Raising a lower bound with T1 and T2 operators, a few at a time: 8 electrons in 6 orbitals of the molecule C=NCO with its N–C3 bond stretched to 1.95 Å

The molecule C₂H₅NO (SMILES C=NCO, with its heavy atoms numbered from the left), with its N–C3 bond stretched from 1.43 to 1.95 Å. Bond lengths in Å: C3–H8 1.10. We keep 8 electrons in 6 delocalized RHF/6-31G* orbitals, named by their main parts, and freeze the other 24. Filled in the mean field: 1 = σ(C3–H8) + sp(N) + σ(N–C3), 2 = σ(C3–H8) − sp(N) − σ(N–C3), 3 = sp(N) − p(O), 4 = sp(N) + p(O) − σ(N–C3). Empty: 5 = σ*(N–C3), 6 = σ*(C3–H8).

Let a_p and b_p remove an up and a down electron from orbital p, and E_pq = a_p†a_q + b_p†b_q. Then H = Σ h_pq E_pq + ½ Σ (pq|rs) (E_pq E_rs − δ_qr E_ps) is defined by these rounded integrals, with h_pq = h_qp and (pq|rs) = (qp|rs) = (rs|pq). Any others are set to zero. That can drop small repulsion integrals, apart from their mean field, which we add to h. With that and the rounding, this H is only a model of the active space. Energies are in millihartree.
h11 = −3293, h22 = −3164, h33 = −2768, h44 = −2850, h55 = −2850, h66 = −2217, h12 = 100, h13 = −13, h14 = 121, h15 = 8, h16 = −192, h23 = 39, h24 = −87, h25 = 137, h26 = −108, h34 = −88, h35 = −100, h45 = −30, h46 = −18, h56 = 18
(11|11) = 520, (11|22) = 465, (11|33) = 289, (11|44) = 367, (11|55) = 458, (11|66) = 503, (22|22) = 477, (22|33) = 286, (22|44) = 405, (22|55) = 444, (22|66) = 421, (33|33) = 597, (33|44) = 313, (33|55) = 328, (33|66) = 288, (44|44) = 468, (44|55) = 448, (44|66) = 278, (55|55) = 552, (55|66) = 395, (66|66) = 633
(12|12) = 172, (13|13) = 21, (14|14) = 37, (15|15) = 59, (16|16) = 87, (23|23) = 46, (24|24) = 59, (25|25) = 53, (26|26) = 69, (34|34) = 84, (35|35) = 28, (45|45) = 110, (56|56) = 22
(11|12) = 55, (11|14) = −25, (11|15) = −24, (11|16) = 36, (11|24) = 41, (11|25) = −17, (11|34) = 33, (11|35) = 41, (11|45) = 30, (11|56) = −23, (22|12) = −19, (22|13) = 34, (22|15) = 22, (22|16) = 19, (22|23) = −44, (22|25) = −34, (22|34) = 55, (22|35) = 32, (22|45) = −21, (33|13) = −48, (33|16) = 29, (33|23) = 62, (33|26) = 28, (33|34) = −122, (33|35) = −50, (33|45) = 55, (44|12) = −97, (44|13) = 25, (44|14) = −18, (44|15) = 16, (44|16) = 30, (44|23) = −51, (44|24) = −29, (44|25) = −37, (44|26) = 26, (44|34) = 62, (44|45) = −71, (55|12) = −49, (55|14) = −54, (55|15) = −15, (55|16) = 68, (55|23) = −23, (55|24) = 33, (55|25) = −31, (55|26) = 55, (55|34) = 44, (55|35) = 41, (66|12) = 169, (66|15) = −41, (66|23) = 32, (66|24) = 69, (66|25) = 42, (66|35) = 40, (66|45) = 85, (66|56) = −16
(12|13) = −26, (12|14) = 17, (12|15) = −42, (12|23) = 57, (12|24) = 45, (12|25) = 60, (12|34) = −39, (12|45) = 74, (13|15) = 18, (13|23) = −28, (13|24) = −15, (13|34) = 34, (13|45) = −30, (14|16) = −18, (14|24) = −30, (15|16) = −27, (15|23) = −18, (15|25) = −31, (15|26) = −16, (15|45) = −53, (16|26) = 73, (16|45) = 21, (16|46) = 15, (23|24) = 29, (23|25) = 26, (23|34) = −52, (23|45) = 48, (24|34) = −20, (24|35) = 19, (24|45) = 37, (25|45) = 43, (26|45) = 18, (26|46) = 20, (26|56) = 16, (34|35) = 25, (34|45) = −48

E₀ is the lowest energy of this finite-basis H for N↑ = 4 up and N↓ = 4 down electrons. Write u_p = a_p†a_p and d_p = b_p†b_p for the occupations. ⟨H⟩ is linear in the moments, the expectation values of normal-ordered products, which make up the reduced density matrices (RDMs). As H is real, we can take the state to be real, so that a product and its adjoint have the same moment. We also average every state over exchanging up and down, so that ⟨d1⟩ = ⟨u1⟩ and so on. Minimizing ⟨H⟩ over all values of the moments that meet a chosen set of necessary conditions is a semidefinite program, and gives a lower bound (the variational 2-RDM method, or bootstrap).

The N-representability conditions that we impose are:
- Sum rules: ⟨(N↑ − 4)X⟩ = ⟨(N↓ − 4)X⟩ = 0, where X is 1, a_p†a_q or b_p†b_q.
- The square O†O has ⟨O†O⟩ ≥ 0 for every real combination O of the operators in a chosen basis, so that their moment matrix ⟨A†B⟩ is positive semidefinite. It has a block for each way of changing N↑ and N↓, up to exchanging them: a†a (with b†b and 1), a†b, aa, ba, a†a†, a†b†, a and a†. Complete blocks give the P (pair), Q (hole pair) and G (particle–hole) conditions.

For a cubic operator O, the three-body terms cancel in the anticommutator {O†, O} = O†O + OO†, which we take as its square. So ⟨{O†, O}⟩ ≥ 0 is one more condition on the same moments (Erdahl). Cubic operators in the basis get blocks of their own, with entries ⟨{A†, B}⟩. The blocks are a†aa (with b†ba) and b†aa, which if complete give the T2 condition, and aaa and baa, which give T1. As in the T2′ condition, block a†aa can also take linear operators L′ and L″, through ⟨(O + L′)†(O + L′) + (O + L″)(O + L″)†⟩ ≥ 0. We still write this as ⟨{O†, O}⟩, counting L′ and L″ among O's terms and marking them, as in a1′ and a1″.

This H is small enough to diagonalize, so we do that first. To make a trial state, we take the main kets of the exact lowest state, and optimize and round their amplitudes. This trial state, which we don't normalize, gives an upper bound. In its kets, pq creates the singlet pair a_p†b_q† + a_q†b_p†, and pp creates a_p†b_p†.
ψ = 1000|11 22 33 44⟩ − 150|11 22 33 55⟩ − 58|14 22 33 55⟩ + 52|11 24 33 55⟩ − 47|22 33 44 66⟩ + 42|12 33 44 66⟩ − 40|11 33 44 66⟩ − 39|11 33 44 55⟩ − 38|22 33 44 55⟩ − 26|12 33 44 55⟩ + 22|11 22 33 45⟩ + 16|22 33 44 56⟩ − 15|11 22 44 55⟩ + 12|11 24 33 66⟩ + 11|14 22 33 66⟩ + 10|11 22 34 55⟩ − 10|11 26 33 45⟩ − 9|16 22 33 45⟩ + 9|22 33 55 66⟩ − 7|12 33 55 66⟩ + 6|11 26 33 55⟩ + 6|15 26 33 44⟩ − 6|24 33 55 66⟩ + 5|11 33 55 66⟩ − 5|15 22 33 44⟩ + 5|16 22 33 55⟩ − 5|16 24 33 55⟩ + 5|33 44 55 66⟩ + 4|11 22 35 44⟩ + 4|11 25 33 44⟩ + 4|14 33 55 66⟩ − 4|16 22 33 44⟩ + 4|16 33 44 55⟩ − 3|11 33 46 55⟩ + 2|11 23 44 55⟩ − 2|11 26 33 44⟩ − 2|12 33 44 56⟩ − 2|12 33 46 55⟩ − 2|13 22 44 55⟩ + 2|14 22 33 56⟩ − 2|22 33 45 66⟩ + 2|26 33 44 55⟩ + |11 24 33 56⟩ − |11 25 33 66⟩ − |11 26 34 55⟩ + |13 22 44 66⟩ − |14 25 33 66⟩ − |16 22 34 55⟩
Its energy is U ≈ −14476.032, and its correlation energy, counted from its first ket, is 50. The orbitals hold 1.98, 1.98, 2.00, 1.94, 0.08 and 0.02 electrons. By the gap we mean U minus the lower bound, and by a gain or loss a rise or fall of the lower bound. We also use E₀ to judge our progress and decide when to stop.

We start with every linear and quadratic operator in the basis. The bound is then −14477.489.

At each step we look for single operators or small groups that would rule out the current minimizer, and shortlist them, mainly by cheap estimates that use ψ. We try each candidate by solving again, and keep the one that raises the bound most per operator. Those that we show or work through are picked afterwards: the winner, and a sample that favours large gains and violations. Choices are made before rounding, and ties or very near ties are broken arbitrarily. Gains, losses and computed bounds follow from the rounded gaps, so a very small gain or loss shows as zero. Moments, matrix entries, weights and other diagnostics are each rounded from unrounded values, so they can disagree in the last digits, or show as zero when small. Numbers are computed in floating point unless they are called proved. Proved bounds are rounded outwards, and the windows between them come from the printed numbers, as do percentages. By the minimizer we mean the optimal moments, taken near their analytic centre if they aren't unique.

The dual solution is a certificate: it writes ⟨H⟩ as the bound plus nonnegative terms, such as weighted squares. A term's slack is its value in ψ, so the slacks add up to the gap and show where the bound, or ψ, falls short. In a tight certificate, an operator's square can therefore have a large weight only if the operator nearly annihilates ψ. A certificate's split into squares isn't unique, so squares that we quote in different places can come from different splits.

Step 1. The gap is 1.457. We try 23 candidates, and show 6.
Slack in each block or other part of the certificate, leaving out any that rounds to zero: a†a 0.85, a†b 0.21, ba 0.11, a†a† 0.04, a†b† 0.25.
The off-diagonal moments that lower the minimizer's energy most, relative to ψ, are ⟨a1†b1†b5a5⟩ = −0.048 (−0.037 in ψ; coefficient 118 in ⟨H⟩, counting every term with this moment), ⟨a4†b4†b5a5⟩ = −0.1469 (−0.1440 in ψ; coefficient 220 in ⟨H⟩) and ⟨a2†b2†b5a5⟩ = −0.043 (−0.037 in ψ; coefficient 106 in ⟨H⟩).
Gains from some candidates: b4†b1a5, b4†b2a5 and b5†b6a5 → 0.000; b5†a5a4, b6†a5a1 and b6†a6a1 → 0.034; b5†a5a4, b6†a5a1 and b6†a5a4 → 0.026; b5†a6a4, b6†a6a1 and b6†a6a2 → 0.039; b6a5a1, b6a5a2 and b6a6a4 → 0.001; b5a6a1, b5a6a2 and b6a6a4 → 0.055.
A larger group can help where its members can't. So when progress is slow, we may also add many of a block's operators at once, and repeatedly drop those that the certificate needs least. Of the groups along the way that are small enough for one step (never over 14) and keep over 15% of the gain that the pruning starts with, we take the one that gains most per operator. Blocks that are hardly violated or lack fewer than four operators are left out. A dash means that the operators added gain too little to be worth pruning, or that pruning left no such group. In blocks a†aa, b†aa and baa the pruning starts from only 64 of the missing operators.
block | lowest eigenvalue if complete | missing operators | gain from all | group left by pruning | its gain | per operator
a†aa | −0.0062 | 318 | 1.413 | a4†a5a1, d1a5, d4a5, b5†b4a1, b5†b4a2, b5†b4a4, b5†b6a4, d5a5, b5†b6a5, a4″ | 0.058 | 0.0058
b†aa | −0.0027 | 90 | 1.211 | b1†a6a1, b1†a5a2, b1†a5a4, b1†a6a4, b2†a5a1, b2†a6a2, b4†a6a1, b4†a6a2, b6†a2a1, b6†a6a5 | 0.343 | 0.034
baa | −0.0028 | 90 | 1.023 | b1a4a1, b4a4a1, b5a5a1, b5a6a1, b6a6a1, b2a4a2, b5a5a2, b5a6a2, b6a6a2, b3a4a3, b5a5a4 | 0.438 | 0.040
We keep b1a4a1, b4a4a1, b5a5a1, b5a6a1, b6a6a1, b2a4a2, b5a5a2, b5a6a2, b6a6a2, b3a4a3 and b5a5a4.

If a square averages to −v at the minimizer, forcing it up to zero should raise the bound by about kv²/2, where k is its stiffness. A new operator often gains more than that, since it allows other squares too. One extra solve gives the stiffness of every square: 1/k = gᵀ(∇²Φ)⁻¹g, where g is the gradient of that average with respect to the independent moments, and Φ = −μ Σ log det is the interior-point solver's barrier, summed over the blocks and scalar inequalities, at the central path's point with μ = gap/200.

Step 2. The gap is 1.019. We try 30 candidates, and show 6.
Slack by part: a†a 0.60, a†b 0.11, ba 0.03, a†a† 0.03, a†b† 0.11, baa 0.14.
Terms with most slack, taking at most one from each block: the square of a4†a5 + b4†b5 − 0.62 a1†a5 − 0.62 b1†b5 + … with weight 140 has 0.20; the square of b5a5a4 − 0.71 b6a6a2 − 0.61 b5a6a1 − 0.6 b6a6a1 + … with weight 251 has 0.09.
add | lowest eigenvector of the enlarged matrix | eigenvalue −v | eigenvector's square in ψ | k | kv²/2 | gain
b4a2a1 | 0.6 b6a6a2 + 0.6 b6a6a1 − 0.5 b5a5a4 − 0.004 b4a2a1 + … | −0.0000087 | 0.00013 | 22000000 | 0.001 | 0.003
b1a4a2 | 0.6 b5a5a4 − 0.5 b6a6a2 − 0.5 b6a6a1 − 0.003 b1a4a2 + … | −0.0000078 | 0.00014 | 30000000 | 0.001 | 0.004
b4a4a3 | 0.7 b5a5a4 − 0.4 b6a6a2 − 0.4 b6a6a1 − 0.008 b4a4a3 + … | −0.000062 | 0.00011 | 13000000 | 0.025 | 0.035
b5a5a3 | 0.7 b5a5a4 − 0.4 b6a6a2 − 0.3 b6a6a1 + 0.05 b5a5a3 + … | −0.000074 | 0.00010 | 8400000 | 0.023 | 0.039
b4a6a4, b5a6a4 | 0.7 b5a6a4 + 0.5 b6a6a2 + 0.5 b6a6a1 + 0.3 b5a6a2 + … | −0.00038 | 0.00026 | 110000 | 0.008 | 0.014
b5a6a4 | 0.6 b6a6a2 + 0.6 b6a6a1 + 0.5 b5a6a4 − 0.2 b5a5a4 + … | −0.00019 | 0.00030 | 230000 | 0.004 | 0.010
We keep b5a5a3, which takes three electrons from sp(N) − p(O) and σ*(N–C3).

Step 3. The gap is 0.980. We try 48 candidates, and show 9.
The minimizer has ⟨u6⟩ = 0.0093 (0.0087 in ψ) and ⟨u5⟩ = 0.0404 (0.0393 in ψ). For A = b6a5a1, B = b6a6a1, C = b6a5a2 and D = b6a6a2,
⟨{A†, A}⟩ = 1 − ⟨u1⟩ − ⟨u5⟩ − ⟨u6⟩ + ⟨u1u5⟩ + ⟨u1d6⟩ + ⟨u5d6⟩ = 0.00135
⟨{A†, B}⟩ = −⟨a5†a6⟩ + ⟨u1a5†a6⟩ + ⟨d6a5†a6⟩ = 0.00203, ⟨{B†, B}⟩ = 1 − ⟨u1⟩ − 2⟨u6⟩ + ⟨u1u6⟩ + ⟨u1d6⟩ + ⟨u6d6⟩ = 0.00912
⟨{A†, C}⟩ = −⟨a1†a2⟩ + ⟨u5a1†a2⟩ + ⟨d6a1†a2⟩ = −0.00041, ⟨{B†, C}⟩ = ⟨a1†a6†a5a2⟩ = 0.00217, ⟨{C†, C}⟩ = 1 − ⟨u2⟩ − ⟨u5⟩ − ⟨u6⟩ + ⟨u2u5⟩ + ⟨u2d6⟩ + ⟨u5d6⟩ = 0.00154
⟨{A†, D}⟩ = ⟨a1†a5†a6a2⟩ = −0.00136, ⟨{B†, D}⟩ = −⟨a1†a2⟩ + ⟨u6a1†a2⟩ + ⟨d6a1†a2⟩ = −0.00830, ⟨{C†, D}⟩ = −⟨a5†a6⟩ + ⟨u2a5†a6⟩ + ⟨d6a5†a6⟩ = −0.00163, ⟨{D†, D}⟩ = 1 − ⟨u2⟩ − 2⟨u6⟩ + ⟨u2u6⟩ + ⟨u2d6⟩ + ⟨u6d6⟩ = 0.0087
So O = A − 0.9B + 0.9C − 0.5D has ⟨{O†, O}⟩ = −0.00039, against 0.00046 in ψ.
Adding b6a5a1 and b6a5a2 would give the enlarged matrix the lowest eigenvalue −0.00031, whose eigenvector's square has stiffness 150000, which suggests a gain of 0.007. They gain 0.011, and separately they gain 0.006 and 0.008.
Other candidates:
add | eigenvector | −v | in ψ | k | kv²/2 | gain
b4†a6a1, b4†a6a2, b6†a6a5 | 0.6 b6†a6a5 − 0.6 b4†a6a2 − 0.6 b4†a6a1 | −0.000079 | 0.00027 | 200000 | 0.001 | 0.000
b5a4a1 | 0.6 b5a5a4 − 0.5 b6a6a2 − 0.5 b6a6a1 + 0.2 b5a4a1 + … | −0.00014 | 0.00023 | 990000 | 0.010 | 0.026
b2a6a1 | 0.7 b5a6a1 + 0.5 b5a6a2 − 0.3 b6a6a1 + 0.09 b2a6a1 + … | −0.000019 | 0.00016 | 5900000 | 0.001 | 0.003
b5a4a2 | 0.6 b5a5a4 − 0.5 b6a6a2 − 0.4 b6a6a1 + 0.1 b5a4a2 + … | −0.00010 | 0.00019 | 2200000 | 0.011 | 0.027
b4a6a4, b5a6a4 | 0.7 b5a6a4 + 0.5 b6a6a2 + 0.4 b6a6a1 + 0.3 b5a6a2 + … | −0.00038 | 0.00025 | 110000 | 0.008 | 0.012
b5a6a4 | 0.6 b6a6a2 + 0.5 b6a6a1 + 0.5 b5a6a4 + 0.3 b5a6a2 + … | −0.00018 | 0.00030 | 210000 | 0.003 | 0.008
b1a6a5 | 0.6 b5a6a1 − 0.5 b5a5a4 + 0.4 b5a6a2 + 0.3 b1a6a5 + … | −0.00012 | 0.00015 | 600000 | 0.004 | 0.013
b2a6a5 | 0.6 b5a5a4 − 0.5 b6a6a2 − 0.5 b6a6a1 − 0.2 b2a6a5 + … | −0.000075 | 0.00010 | 2000000 | 0.006 | 0.015
We keep b5a4a2. Since b5a4a2 takes an electron from the nearly empty σ*(N–C3), and its adjoint puts an electron into the nearly full orbital 2, both nearly annihilate ψ, and its square averages to only 0.0067 there. The new certificate has b5a4a2 in the square of b5a5a4 − 0.68 b6a6a2 − 0.58 b6a6a1 + 0.08 b5a4a2 + …, with weight 294, and its cross terms with b5a4a2 supply −46 of the coefficient −296 of ⟨u4a2†a5⟩ in ⟨H⟩.

Step 4. The gap is 0.953. We try 39 candidates, and show 9.
The minimizer has ⟨u6d6⟩ = 0.0085 (0.0078 in ψ). For A = b6†a6a1, B = b6†a6a2 and C = b5†a6a1,
⟨{A†, A}⟩ = ⟨u6⟩ + ⟨u1u6⟩ − ⟨u1d6⟩ − ⟨u6d6⟩ = 0.00044
⟨{A†, B}⟩ = ⟨u6a1†a2⟩ − ⟨d6a1†a2⟩ = −0.00040, ⟨{B†, B}⟩ = ⟨u6⟩ + ⟨u2u6⟩ − ⟨u2d6⟩ − ⟨u6d6⟩ = 0.00039
⟨{A†, C}⟩ = ⟨a5†a6⟩ − ⟨d1a5†a6⟩ − ⟨d6a5†a6⟩ = −0.0011, ⟨{B†, C}⟩ = −⟨a1†b6†b5a2⟩ = −0.0009, ⟨{C†, C}⟩ = ⟨u5⟩ + ⟨u1u6⟩ − ⟨u1d5⟩ − ⟨u5d6⟩ = 0.009
So O = A + B + 0.2C has ⟨{O†, O}⟩ = −0.00041, against 0.00041 in ψ.
Adding b5†a6a1, b6†a6a1 and b6†a6a2 would give eigenvalue −0.00021 and stiffness 760000, so we expect 0.017. They gain 0.021, though none of them helps alone.
Other candidates:
add | eigenvector | −v | in ψ | k | kv²/2 | gain
b3a3a1 | 0.7 b5a5a4 − 0.4 b5a6a1 − 0.4 b6a6a2 − 0.004 b3a3a1 + … | −0.000012 | 0.000087 | 25000000 | 0.002 | 0.006
b6a5a1, b6a5a2 | 0.5 b6a5a1 − 0.5 b6a6a1 + 0.5 b6a5a2 + 0.3 b5a5a4 + … | −0.00029 | 0.00024 | 150000 | 0.006 | 0.010
b6a5a1, b6a5a2, b6a6a4 | 0.6 b6a5a1 + 0.5 b6a5a2 + 0.4 b5a5a4 − 0.2 b5a5a1 + … | −0.00044 | 0.00038 | 110000 | 0.011 | 0.019
b4a6a4, b5a6a4 | 0.7 b5a6a4 + 0.5 b6a6a2 + 0.4 b6a6a1 + 0.3 b5a6a2 + … | −0.00051 | 0.00027 | 98000 | 0.013 | 0.019
b4a6a4, b5a6a4, b4a6a5 | 0.7 b5a6a4 + 0.5 b6a6a2 + 0.4 b6a6a1 + 0.3 b5a6a2 + … | −0.00056 | 0.00028 | 100000 | 0.016 | 0.022
b5a6a4 | 0.6 b6a6a2 + 0.5 b5a6a4 + 0.5 b6a6a1 + 0.3 b5a6a2 + … | −0.00027 | 0.00037 | 160000 | 0.006 | 0.012
b1a6a5 | 0.6 b5a6a1 − 0.5 b5a5a4 + 0.4 b5a6a2 + 0.4 b1a6a5 + … | −0.00018 | 0.00016 | 410000 | 0.007 | 0.017
b2a6a5 | 0.6 b5a5a4 − 0.4 b6a6a2 − 0.4 b6a6a1 − 0.3 b2a6a5 + … | −0.00011 | 0.00012 | 960000 | 0.006 | 0.020
We keep b2a6a5. Since b2a6a5 takes an electron from the nearly empty σ*(C3–H8), and its adjoint puts an electron into the nearly full orbital 2, both nearly annihilate ψ, and its square averages to only 0.0006 there. The new certificate has b2a6a5 in the square of b5a5a4 − 0.87 b6a6a2 − 0.84 b6a6a1 − 0.14 b2a6a5 + …, with weight 231.

Step 5. The gap is 0.933. We try 43 candidates, and show 6.
Gains from some candidates: b4†a5a1, b5†a5a1 and b5†a6a4 → 0.001; b1a2a1 → 0.011; b6a5a1 and b6a5a2 → 0.012; b6a5a1, b6a5a2 and b6a6a4 → 0.019; b1a4a2 → 0.002; b6a5a4 → 0.003.
We again add many operators at once and prune them. In blocks a†aa, b†aa and baa the pruning starts from only 64 of the missing operators.
block | lowest eigenvalue if complete | missing operators | gain from all | group left by pruning | its gain | per operator
a†aa | −0.0038 | 318 | 0.889 | – | – | –
b†aa | −0.0015 | 90 | 0.687 | b1†a5a1, b1†a5a2, b2†a5a1, b2†a5a2, b2†a6a5, b4†a5a1, b4†a6a5, b5†a5a1, b5†a6a1, b5†a5a2, b5†a6a2, b5†a6a4, b5†a6a5, b6†a6a5 | 0.132 | 0.0094
baa | −0.0014 | 76 | 0.499 | b1a6a1, b2a6a1, b1a6a2, b2a6a2, b4a6a4, b5a6a5, b6a6a5 | 0.129 | 0.018
We keep b1a6a1, b2a6a1, b1a6a2, b2a6a2, b4a6a4, b5a6a5 and b6a6a5.

Step 6. The gap is 0.804. We try 35 candidates, and show 6.
The minimizer has ⟨u5d6⟩ = 0.0027 (0.0010 in ψ) and ⟨u5d5⟩ = 0.0389 (0.0381 in ψ). For A = b5†a6a5, B = b5†a5a1 and C = b5†a6a4,
⟨{A†, A}⟩ = ⟨u5⟩ + ⟨u5u6⟩ − ⟨u5d5⟩ − ⟨u5d6⟩ = 0.00062
⟨{A†, B}⟩ = −⟨u5a1†a6⟩ + ⟨d5a1†a6⟩ = −0.00006, ⟨{B†, B}⟩ = ⟨u5⟩ + ⟨u1u5⟩ − ⟨u1d5⟩ − ⟨u5d5⟩ = 0.00132
⟨{A†, C}⟩ = ⟨u6a4†a5⟩ − ⟨d5a4†a5⟩ = 0.00413, ⟨{B†, C}⟩ = ⟨a1†a5†a6a4⟩ = −0.00405, ⟨{C†, C}⟩ = ⟨u5⟩ + ⟨u4u6⟩ − ⟨u4d5⟩ − ⟨u5d6⟩ = 0.0333
So O = A − 0.5B − 0.2C has ⟨{O†, O}⟩ = −0.00012, against 0.00048 in ψ.
Adding b5†a5a1, b5†a6a4 and b5†a6a5 would give eigenvalue −0.00010 and stiffness 120000, so we expect 0.001. They gain 0.001.
Other candidates:
add | eigenvector | −v | in ψ | k | kv²/2 | gain
b1a2a1 | 0.7 b5a6a1 + 0.6 b5a6a2 − 0.3 b6a6a1 + 0.008 b1a2a1 + … | −0.000031 | 0.000094 | 8700000 | 0.004 | 0.010
b6a5a1 | 0.7 b5a6a1 + 0.5 b5a6a2 − 0.4 b6a6a1 + 0.2 b6a5a1 + … | −0.000025 | 0.00012 | 1900000 | 0.001 | 0.003
b4a6a1, b4a6a2 | 0.5 b4a6a1 + 0.5 b4a6a2 + 0.4 b1a6a2 + 0.3 b2a6a2 + … | −0.00025 | 0.000071 | 530000 | 0.017 | 0.028
b3a3a2 | 0.6 b5a5a4 − 0.5 b6a6a2 − 0.4 b6a6a1 + 0.004 b3a3a2 + … | −0.000017 | 0.000069 | 25000000 | 0.004 | 0.008
b4a6a5 | 0.5 b6a6a1 + 0.5 b6a6a2 + 0.4 b4a6a5 − 0.3 b5a5a4 + … | −0.00010 | 0.000051 | 340000 | 0.002 | 0.007
We keep b4a6a1 and b4a6a2.

Step 7. The gap is 0.776. We try 40 candidates, and show 6.
The minimizer has ⟨u5d6⟩ = 0.0024 (0.0010 in ψ) and ⟨u5d5⟩ = 0.0389 (0.0381 in ψ). For A = b5†a6a5, B = b5†a5a1 and C = b5†a6a4,
⟨{A†, A}⟩ = ⟨u5⟩ + ⟨u5u6⟩ − ⟨u5d5⟩ − ⟨u5d6⟩ = 0.000780
⟨{A†, B}⟩ = −⟨u5a1†a6⟩ + ⟨d5a1†a6⟩ = −0.000018, ⟨{B†, B}⟩ = ⟨u5⟩ + ⟨u1u5⟩ − ⟨u1d5⟩ − ⟨u5d5⟩ = 0.00120
⟨{A†, C}⟩ = ⟨u6a4†a5⟩ − ⟨d5a4†a5⟩ = 0.00418, ⟨{B†, C}⟩ = ⟨a1†a5†a6a4⟩ = −0.00405, ⟨{C†, C}⟩ = ⟨u5⟩ + ⟨u4u6⟩ − ⟨u4d5⟩ − ⟨u5d6⟩ = 0.0337
So O = A − 0.6B − 0.2C has ⟨{O†, O}⟩ = −0.000062, against 0.00050 in ψ.
Adding b5†a5a1, b5†a6a4 and b5†a6a5 would give eigenvalue −0.000048 and stiffness 150000, so we expect less than 0.001. They gain 0.001.
Other candidates:
add | eigenvector | −v | in ψ | k | kv²/2 | gain
b1a2a1 | 0.6 b5a6a1 + 0.6 b5a6a2 − 0.3 b6a6a1 + 0.009 b1a2a1 + … | −0.000042 | 0.000089 | 6300000 | 0.006 | 0.013
b5a2a1 | 0.5 b6a6a1 + 0.5 b6a6a2 − 0.4 b5a5a4 + 0.1 b5a2a1 + … | −0.000048 | 0.00013 | 1900000 | 0.002 | 0.007
b2a4a1 | 0.7 b5a6a1 + 0.5 b5a6a2 − 0.3 b5a5a4 − 0.007 b2a4a1 + … | −0.000029 | 0.000080 | 7600000 | 0.003 | 0.010
b5a6a4 | 0.6 b5a6a4 + 0.5 b5a6a2 + 0.3 b5a6a1 − 0.3 b5a5a4 + … | −0.00018 | 0.000090 | 170000 | 0.003 | 0.009
b6a6a4 | 0.6 b6a6a1 − 0.5 b5a6a2 − 0.5 b5a6a1 + 0.08 b6a6a4 + … | −0.000066 | 0.000059 | 3900000 | 0.008 | 0.015
We keep b6a6a4.

Step 8. The gap is 0.761. We try 39 candidates, and show 7.
Gains from some candidates: b5a2a1 → 0.007; b1a5a1 → 0.008; b6a5a1 → 0.003; b6a5a1, b6a5a2 and b1a6a4 → 0.015; b3a3a2 → 0.009; b2a6a4 → 0.004; b5a6a4 → 0.010.
We again add many operators at once and prune them. In blocks a†aa, b†aa and baa the pruning starts from only 64 of the missing operators.
block | lowest eigenvalue if complete | missing operators | gain from all | group left by pruning | its gain | per operator
a†aa | −0.0035 | 318 | 0.717 | – | – | –
b†aa | −0.0012 | 90 | 0.515 | b1†a5a1, b1†a6a1, b1†a5a2, b2†a5a1, b2†a5a2, b2†a6a4, b4†a5a1, b4†a6a5, b5†a2a1, b5†a4a1, b5†a6a4, b5†a6a5, b6†a5a1, b6†a5a2 | 0.082 | 0.0059
baa | −0.0012 | 66 | 0.327 | b1a2a1, b2a2a1, b4a2a1, b6a2a1, b6a4a1, b6a5a1, b1a4a2, b4a4a2, b6a4a2, b6a5a2, b1a6a4, b2a6a4, b1a6a5 | 0.146 | 0.011
We keep b1a2a1, b2a2a1, b4a2a1, b6a2a1, b6a4a1, b6a5a1, b1a4a2, b4a4a2, b6a4a2, b6a5a2, b1a6a4, b2a6a4 and b1a6a5.

Step 9. The gap is 0.615. We try 31 candidates, and show 7.
Terms with most slack: the square of a4†a5 + b4†b5 − 0.63 a1†a5 − 0.63 b1†b5 + … with weight 143 has 0.19; the square of b5a5a4 − 0.79 b5a6a1 − 0.76 b6a6a2 − 0.47 b6a5a1 + … with weight 185 has 0.05.
Gains from some candidates: b5†a5a1, b5†a6a4 and b5†a6a5 → 0.000; b1a5a1 → 0.005; b3a5a1 → 0.001; b3a3a2 → 0.014; b2a6a3 → 0.004; b5a6a4 → 0.008; b4a6a5 → 0.008.
We again add many operators at once and prune them. In blocks a†aa and b†aa the pruning starts from only 64 of the missing operators.
block | lowest eigenvalue if complete | missing operators | gain from all | group left by pruning | its gain | per operator
a†aa | −0.0025 | 318 | 0.571 | – | – | –
b†aa | −0.00080 | 90 | 0.371 | – | – | –
baa | −0.00057 | 53 | 0.181 | b3a3a2, b5a6a4, b4a6a5 | 0.037 | 0.012
We keep b3a3a2.

Step 10. The gap is 0.601. We try 32 candidates, and show 8.
Slack by part: a†a 0.34, a†b 0.04, ba 0.01, a†a† 0.03, a†b† 0.08, baa 0.10.
The minimizer has ⟨u5d5⟩ = 0.0389 (0.0381 in ψ) and ⟨u5d6⟩ = 0.0018 (0.0010 in ψ). For A = b5†a6a5, B = b5†a6a4 and C = b4†a5a2,
⟨{A†, A}⟩ = ⟨u5⟩ + ⟨u5u6⟩ − ⟨u5d5⟩ − ⟨u5d6⟩ = 0.000707
⟨{A†, B}⟩ = ⟨u6a4†a5⟩ − ⟨d5a4†a5⟩ = 0.00420, ⟨{B†, B}⟩ = ⟨u5⟩ + ⟨u4u6⟩ − ⟨u4d5⟩ − ⟨u5d6⟩ = 0.0345
⟨{A†, C}⟩ = ⟨a2†b5†b4a6⟩ = 0.00260, ⟨{B†, C}⟩ = 0, ⟨{C†, C}⟩ = ⟨u4⟩ + ⟨u2u5⟩ − ⟨u2d4⟩ − ⟨u4d5⟩ = 0.0285
So O = A − 0.12B − 0.1C has ⟨{O†, O}⟩ = −0.000039, against 0.00028 in ψ.
Adding b4†a5a2, b5†a6a4 and b5†a6a5 would give eigenvalue −0.000042 and stiffness 440000, so we expect less than 0.001. They gain 0.001.
Other candidates:
add | eigenvector | −v | in ψ | k | kv²/2 | gain
b5a2a1 | 0.4 b6a6a2 − 0.3 b6a4a1 + 0.3 b5a4a2 + 0.2 b5a2a1 + … | −0.000093 | 0.00015 | 710000 | 0.003 | 0.010
b5a2a1, b5a4a1 | 0.4 b6a6a1 + 0.3 b5a4a1 − 0.3 b6a4a1 − 0.3 b5a6a2 + … | −0.00018 | 0.00022 | 240000 | 0.004 | 0.012
b3a3a1 | 0.7 b5a5a4 − 0.3 b5a6a1 − 0.3 b5a5a1 − 0.005 b3a3a1 + … | −0.000023 | 0.000049 | 14000000 | 0.004 | 0.010
b4a3a2 | 0.5 b5a6a1 + 0.5 b6a6a1 − 0.3 b5a5a2 − 0.003 b4a3a2 + … | −0.0000085 | 0.00010 | 15000000 | 0.001 | 0.003
b6a3a2 | 0.5 b6a5a1 + 0.3 b6a2a1 + 0.3 b6a5a2 − 0.07 b6a3a2 + … | −0.000020 | 0.00014 | 8900000 | 0.002 | 0.005
b4a6a5 | 0.6 b4a6a5 + 0.5 b2a6a5 − 0.3 b5a6a1 + 0.2 b5a5a2 + … | −0.00017 | 0.000042 | 290000 | 0.004 | 0.011
b5a6a4 | 0.7 b5a6a4 + 0.6 b5a6a2 + 0.2 b5a5a2 − 0.2 b1a6a5 + … | −0.00028 | 0.000059 | 160000 | 0.006 | 0.011
We keep b4a6a5.

Step 11. The gap is 0.590. We try 29 candidates, and show 9.
add | eigenvector | −v | in ψ | k | kv²/2 | gain
b4†a5a2, b5†a6a4, b5†a6a5 | b5†a6a5 − 0.1 b5†a6a4 − 0.09 b4†a5a2 | −0.000011 | 0.00027 | 480000 | <0.001 | 0.000
b5a2a1 | 0.5 b6a6a2 + 0.3 b6a6a1 − 0.3 b6a4a1 + 0.1 b5a2a1 + … | −0.000082 | 0.00014 | 810000 | 0.003 | 0.008
b1a3a1 | 0.6 b6a6a1 + 0.6 b6a6a2 − 0.4 b5a5a4 + 0.002 b1a3a1 + … | −0.0000050 | 0.000038 | 40000000 | 0.001 | 0.002
b3a3a1 | 0.8 b5a5a4 − 0.3 b5a5a1 − 0.3 b5a6a1 − 0.006 b3a3a1 + … | −0.000024 | 0.000049 | 9500000 | 0.003 | 0.010
b2a5a1 | 0.8 b6a6a1 + 0.4 b6a6a2 + 0.2 b6a6a4 + 0.04 b2a5a1 + … | −0.000018 | 0.000076 | 9000000 | 0.001 | 0.003
b3a4a2 | 0.6 b5a6a1 − 0.4 b5a5a2 + 0.3 b6a6a2 − 0.003 b3a4a2 + … | −0.0000091 | 0.000070 | 19000000 | 0.001 | 0.003
b2a6a3 | 0.6 b5a6a1 + 0.5 b5a6a2 + 0.4 b2a6a5 + 0.08 b2a6a3 + … | −0.000026 | 0.000064 | 3300000 | 0.001 | 0.005
b4a5a4 | 0.4 b1a6a5 + 0.3 b2a6a5 − 0.3 b6a5a1 + 0.06 b4a5a4 + … | −0.000014 | 0.00013 | 14000000 | 0.001 | 0.003
b5a6a4 | 0.6 b5a6a4 + 0.5 b5a6a2 + 0.4 b4a6a5 + 0.3 b5a5a2 + … | −0.00025 | 0.000066 | 290000 | 0.009 | 0.012
We keep b5a6a4. The new certificate has b5a6a4 in the square of b5a6a4 + 0.71 b5a5a4 + 0.71 b4a6a5 + 0.65 b5a6a2 + …, with weight 31, and its cross terms with b5a6a4 supply 40 of the coefficient 132 of ⟨d5a2†a4⟩ in ⟨H⟩.

Step 12. The gap is 0.578. We try 34 candidates, and show 6.
add | eigenvector | −v | in ψ | k | kv²/2 | gain
b5a2a1 | 0.6 b6a6a2 + 0.5 b6a6a1 − 0.3 b5a5a4 + 0.1 b5a2a1 + … | −0.000059 | 0.00010 | 1400000 | 0.002 | 0.007
b3a3a1 | 0.8 b5a5a4 − 0.3 b5a5a1 − 0.3 b1a6a5 − 0.006 b3a3a1 + … | −0.000026 | 0.000054 | 10000000 | 0.003 | 0.009
b3a6a1, b3a6a2 | 0.4 b3a6a2 + 0.3 b3a6a1 + 0.3 b2a6a5 + 0.3 b1a6a5 + … | −0.00014 | 0.00013 | 310000 | 0.003 | 0.007
b3a6a1, b3a6a2, b3a6a4 | 0.5 b3a6a2 + 0.5 b3a6a1 − 0.3 b6a5a1 + 0.3 b2a6a5 + … | −0.00022 | 0.000077 | 230000 | 0.006 | 0.009
b4a3a2 | 0.5 b5a6a1 − 0.4 b5a5a2 − 0.3 b5a6a4 − 0.005 b4a3a2 + … | −0.000018 | 0.00010 | 9700000 | 0.002 | 0.004
b3a5a2 | 0.6 b6a6a2 − 0.5 b5a5a4 + 0.4 b6a6a1 − 0.014 b3a5a2 + … | −0.0000064 | 0.000055 | 21000000 | <0.001 | 0.001
We keep b3a3a1.

At steps 2 and 6 we also tried adding many operators at once and pruning them, but got no better small group. At step 10 we also tried adding many operators at once and pruning them. Along the way we also measured b5a6a4 and b4a6a5 together, which would have gained 0.023. That is more per operator than our choice, but we passed them over for gaining too little in all. With 41 operators added, the bound is −14476.601 and the gap is 0.569. We stop here to keep the program small.

To judge what completing one block would gain, we can add up kv²/2 over the negative eigenvectors that it would have at the last minimizer:
block | lowest eigenvalue | Σ kv²/2 | gain
a†aa | −0.0023 | 2.0 | 0.525
b†aa | −0.00055 | 0.29 | 0.325
aaa | 0 | 0 | 0.000
baa | −0.00044 | 0.085 | 0.135
Completing every cubic block would leave a gap of 0.044.

To see which of the first 11 choices still matter, we take each out of the final basis in turn:
operators | gain when added | loss if removed now
b1a4a1, b4a4a1, b5a5a1, b5a6a1, b6a6a1, b2a4a2, b5a5a2, b5a6a2, b6a6a2, b3a4a3, b5a5a4 | 0.438 | 0.457
b5a5a3 | 0.039 | 0.043
b5a4a2 | 0.027 | 0.019
b2a6a5 | 0.020 | 0.022
b1a6a1, b2a6a1, b1a6a2, b2a6a2, b4a6a4, b5a6a5, b6a6a5 | 0.129 | 0.146
b4a6a1, b4a6a2 | 0.028 | 0.028
b6a6a4 | 0.015 | 0.029
b1a2a1, b2a2a1, b4a2a1, b6a2a1, b6a4a1, b6a5a1, b1a4a2, b4a4a2, b6a4a2, b6a5a2, b1a6a4, b2a6a4, b1a6a5 | 0.146 | 0.159
b3a3a2 | 0.014 | 0.019
b4a6a5 | 0.011 | 0.011
b5a6a4 | 0.012 | 0.011

The sum-of-squares certificate for the conditions that we chose, rounded to rational numbers and verified in exact arithmetic, proves E₀ ≥ −14476.601. These are some of its main squares:
weight | operator | slack
141 | a4†a5 + 0.95 b4†b5 − 0.47 a1†a5 + 0.68 + … | 0.15
329 | b5a5a4 − 0.47 b6a6a2 − 0.37 b5a6a1 + 0.32 b5a5a2 + … | 0.03
239 | b6a6a1 + 0.66 b6a6a2 − 0.16 b6a5a2 + 0.15 b6a6a4 + … | 0.01
205 | b5a6a1 + 0.68 b5a6a2 − 0.35 b5a5a2 + 0.3 b4a6a1 + … | 0.02
173 | b1a6a1 + 0.66 b1a6a2 + 0.5 b2a6a1 − 0.36 b6a2a1 + … | 0.01
51 | b6a5a1 − 0.79 b1a6a5 − 0.7 b2a6a5 − 0.62 b1a6a4 + … | 0.02

With the trial state, we have proved −14476.601 ≤ E₀ ≤ −14476.032, a window of 0.569, or 1.1% of ψ's correlation energy. Our earlier diagonalization gave E₀ ≈ −14476.070, so the lower bound is off by 0.531 and the upper by 0.038.